A one-dimensional mixture of two Bose gases with contact repulsion

Spinless particles fill an infinite line, with ħ = 1, total density 1 and pair potentials λc δ(x − x′). We bound the ground-state energy per particle, E, at λ = 0.02, 0.2, 0.5 and 2.

Species | Density | Mass | c with A | c with B
A (boson) | 0.5 | 1 | 5 | 3
B (boson) | 0.5 | 1 | 3 | 4

Bounds on E and e(γ) are rounded outwards (lower ones down, upper ones up). Gaps come from the printed numbers.

A Lieb–Liniger gas of density n, inverse mass μ and coupling g has the energy density μn³e(γ)/2, with γ = g/(μn). Here e rises from γ at weak coupling to π²/3, and is enclosed from its integral equation, at the unrounded γ. The lowest state of any symmetry is bosonic, so this is a lower bound for any set of species that share μ and g. Split H into such pieces, where the μ's of those that hold a species add to at most its 1/mass, and the g's of those that hold a pair to at most its λc. The pieces' energies add to a lower bound.

λ | Piece | n | μ | g | γ | e(γ) ≥ | Energy
0.02 | AB | 1 | 0.71 | 0.06 | 0.0845 | 0.07454 | 0.026462
0.02 | A | 0.5 | 0.29 | 0.04 | 0.276 | 0.2192 | 0.003973
0.02 | B | 0.5 | 0.29 | 0.02 | 0.138 | 0.1174 | 0.002128
So E ≥ 0.03256.
0.2 | AB | 1 | 0.76 | 0.6 | 0.789 | 0.5315 | 0.20197
0.2 | A | 0.5 | 0.24 | 0.4 | 3.33 | 1.435 | 0.02153
0.2 | B | 0.5 | 0.24 | 0.2 | 1.67 | 0.9283 | 0.01392
So E ≥ 0.2374.
0.5 | AB | 1 | 0.8 | 1.5 | 1.88 | 1.006 | 0.4024
0.5 | A | 0.5 | 0.2 | 1 | 10.0 | 2.310 | 0.0289
0.5 | B | 0.5 | 0.2 | 0.5 | 5.00 | 1.768 | 0.0221
So E ≥ 0.453.
2 | AB | 1 | 1 | 6 | 6.00 | 1.918 | 0.9590
So E ≥ 0.959. Unused coupling: AA 4, BB 2.

From above, a group of species shares one Lieb–Liniger wavefunction, with μ averaged over its particles and g over its pairs. Groups that overlap are independent, and add the mean field λc n n′ for each two of their species.

λ | Group | n | μ | g | γ | e(γ) ≤ | Energy
0.02 | AB | 1 | 1 | 0.075 | 0.0750 | 0.06665 | 0.033325
So E ≤ 0.03333.
0.2 | AB | 1 | 1 | 0.75 | 0.750 | 0.5103 | 0.25515
So E ≤ 0.2552.
0.5 | AB | 1 | 1 | 1.875 | 1.88 | 1.007 | 0.5035
So E ≤ 0.504.
2 | AB | 1 | 1 | 7.5 | 7.50 | 2.097 | 1.0485
So E ≤ 1.049.

Method | λ = 0.02 | λ = 0.2 | λ = 0.5 | λ = 2
E ≥, pieces of one species (0.01 s per λ) | 0.01869 | 0.1220 | 0.209 | 0.333
E ≥, pieces of up to two species (0.03 s) | 0.03256 | 0.2374 | 0.453 | 0.959
E ≤, all independent | 0.03370 | 0.2721 | 0.585 | 1.834
E ≤, one group | 0.03333 | 0.2552 | 0.504 | 1.049
E ≤, all apart | 0.03940 | 0.2933 | 0.565 | 1.114
E ≤, best grouping | 0.03333 | 0.2552 | 0.504 | 1.049
best gap/upper bound | 2.3% | 7.0% | 10% | 8.6%